Order of two Bloch levels at Γ in an orthorhombic lattice with space group P2₁2₁2₁

A particle in the infinite continuum has H = −∇² + V, with

V = −0.8 C₁ + 0.6 C₂ + 0.8 C₃ − 0.3 C₄
C₁ = cos x sin z
C₂ = sin x cos y
C₃ = sin x sin y sin z
C₄ = sin x sin 2z

The coordinates are the phases bᵢ·r of the cell's reciprocal basis, so ∇² = ∂x² + 1.5∂y² + 0.5∂z², with energies in units of ħ²b₁²/2m. Reciprocal vectors G = (h, j, l) have integer entries, and |G|² = h² + 1.5j² + 0.5l².

At Bloch vector k = (0, 0, 0), sector A is even under (x, y, z) → (−x, y + π, −z + π), and odd under (−x + π, −y, z + π). Sector B is odd under (−x + π, −y, z + π) and (−x, y + π, −z + π). Bound their lowest levels, E_A and E_B, and Δ = E_B − E_A.

Bounds are rounded outwards (lower ones down, upper ones up), and each term in a sum's upper bound is rounded up. Percentages, and bounds on Δ for this V, come from the printed numbers.

Term by term V ≥ −(0.8×1 + 0.6×1 + 0.8×1 + 0.3×1) = −2.5, and subdividing the cell proves V ≥ v = −1.38.

Sector A has symmetrized waves of kinetic energy 0.5, 1, 1.5, …, of which eight are needed.

function | kinetic energy t | mean square
f₁ = sin z | 0.5 | 1/2
f₂ = cos x | 1 | 1/2
f₃ = sin x cos z | 1.5 | 1/4
f₄ = sin x sin y | 2.5 | 1/4
f₅ = sin x cos y sin z | 3 | 1/8
f₆ = cos x cos 2z | 3 | 1/4
f₇ = sin x sin y cos 2z | 4.5 | 1/8
f₈ = sin x cos 3z | 5.5 | 1/4

C₁f₁ = (1/2) f₂ − (1/2) f₆
C₂f₁ = f₅
C₃f₁ = (1/2) f₄ − (1/2) f₇
C₄f₁ = (1/2) f₃ − (1/2) f₈
Vf₁ = −0.4 f₂ − 0.15 f₃ + 0.4 f₄ + 0.6 f₅ + 0.4 f₆ − 0.4 f₇ + 0.15 f₈

So f₁ has energy θ = 0.5, and squared couplings (after normalization) w₂ = 0.4² = 0.16, w₃ = 0.15²/2 = 0.01125, w₄ = 0.4²/2 = 0.08, w₅ = 0.6²/4 = 0.09, w₆ = 0.4²/2 = 0.08, w₇ = 0.4²/4 = 0.04 and w₈ = 0.15²/2 = 0.01125. W = V − v is nonnegative with mean 1.38 in f₁, so Cauchy–Schwarz gives W ≥ |Wf₁⟩⟨Wf₁|/⟨f₁, Wf₁⟩ (Aronszajn). This rank-one term lifts the lowest level of −∇² + v from −0.88 to at least E, for any E between that and the next level, −0.38, at which Σ w/(t + v − E) ≤ 1.38²/(E + 0.88) − 1.38. At E = −0.44 the left side is 0.16/0.06 + 0.01125/0.56 + 0.08/1.56 + 0.17/2.06 + 0.04/3.56 + 0.01125/4.56 ≤ 2.667 + 0.021 + 0.052 + 0.083 + 0.012 + 0.003 = 2.838 and the right is at least 2.948, so E_A ≥ −0.44. V averages 0 in f₂, so f₁ + u f₂ has energy (0.5 − 0.8 u + u²)/(1 + u²), and u = 0.55 gives E_A ≤ 0.28.

Sector B starts at t = 0.5, 1.5, 1.5, …, of which six are needed.

function | t | mean square
g₁ = cos z | 0.5 | 1/2
g₂ = sin x sin z | 1.5 | 1/4
g₃ = sin x cos y cos z | 3 | 1/8
g₄ = cos x sin 2z | 3 | 1/4
g₅ = sin x sin y sin 2z | 4.5 | 1/8
g₆ = sin x sin 3z | 5.5 | 1/4

C₁g₁ = (1/2) g₄
C₂g₁ = g₃
C₃g₁ = (1/2) g₅
C₄g₁ = (1/2) g₂ + (1/2) g₆
Vg₁ = −0.15 g₂ + 0.6 g₃ − 0.4 g₄ + 0.4 g₅ − 0.15 g₆

Here θ = 0.5, and w₂ = 0.15²/2 = 0.01125, w₃ = 0.6²/4 = 0.09, w₄ = 0.4²/2 = 0.08, w₅ = 0.4²/4 = 0.04 and w₆ = 0.15²/2 = 0.01125. Now W has mean 1.38, and E = 0.09 lies between −0.88 and 0.12. The sum is 0.01125/0.03 + 0.17/1.53 + 0.04/3.03 + 0.01125/4.03 ≤ 0.375 + 0.112 + 0.014 + 0.003 = 0.504, against 1.38²/0.97 − 1.38 ≥ 0.583, so E_B ≥ 0.09. V averages 0 in g₃, so g₁ + u g₃ has energy (0.5 + 0.3 u + 0.75 u²)/(1 + 0.25 u²), and u = −0.24 gives E_B ≤ 0.47.

So far −0.19 ≤ Δ ≤ 0.91, which leaves the order open. Now let P project on a sector's n functions of least kinetic energy, listed above or not. Ritz's upper bound ignores the rest. Schur's lower bound keeps the couplings to them, but lowers V to −1.38 among them. Aronszajn's lowers W = V + 1.38 ≥ 0 to WP(PWP)⁻¹PW, and also bounds the second level, which Temple's inequality needs.

sector | n | Ritz (upper) | Schur | Aronszajn | Temple | (upper − best lower)/splitting | time
A | 1 | 0.50 | −0.56 | −0.44 | no bound | 410% | 7 ms
A | 3 | 0.28 | 0.09 | 0.12 | −0.60 | 70% | 6 ms
A | 8 | 0.197 | 0.170 | 0.171 | 0.097 | 11% | 11 ms
A | 20 | 0.17783 | 0.17703 | 0.17706 | 0.17203 | 0.34% | 7 ms
A | 45 | 0.177231 | 0.177158 | 0.177159 | 0.176418 | 0.031% | 11 ms
A | 100 | 0.17716656 | 0.17716636 | 0.17716636 | 0.17716275 | 8.7×10⁻⁵% | 28 ms
B | 1 | 0.50 | 0.08 | 0.09 | no bound | 179% | 4 ms
B | 3 | 0.49 | 0.33 | 0.34 | −1.89 | 65% | 4 ms
B | 8 | 0.422 | 0.399 | 0.400 | 0.319 | 9.6% | 5 ms
B | 20 | 0.40725 | 0.40635 | 0.40637 | 0.39859 | 0.38% | 5 ms
B | 44 | 0.406563 | 0.406494 | 0.406495 | 0.405497 | 0.030% | 11 ms
B | 98 | 0.40650261 | 0.40650230 | 0.40650230 | 0.40649437 | 0.00014% | 28 ms

Hence 0.22933574 ≤ Δ ≤ 0.22933625, and A is lower. Among all the levels at this k (uncertified), E_A is band 2 and E_B is band 3.

First-order perturbation theory gives Δ = 0, missing the splitting. Second order gives 0.5 − 0.16/0.5 − 0.01125/1 − 0.08/2 − 0.17/2.5 − 0.04/4 − 0.01125/5 ≈ 0.0485 for A, which is provably too low, by about 56% of |Δ|. For B it gives 0.5 − 0.01125/1 − 0.17/2.5 − 0.04/4 − 0.01125/5 ≈ 0.4085, which is provably too high, by about 0.87% of |Δ|.

With λV in place of V, the two unrounded second-order sums predict Δ ≈ 0.36 λ².

λ | predicted | certified Δ
−1 | 0.360 | [0.229, 0.230]
0.25 | 0.0225 | [0.0214, 0.0215]
0.5 | 0.0900 | [0.0766, 0.0767]
1 | 0.360 | [0.229, 0.230]
2 | 1.44 | [0.498, 0.499]
4 | 5.76 | [0.485, 0.486]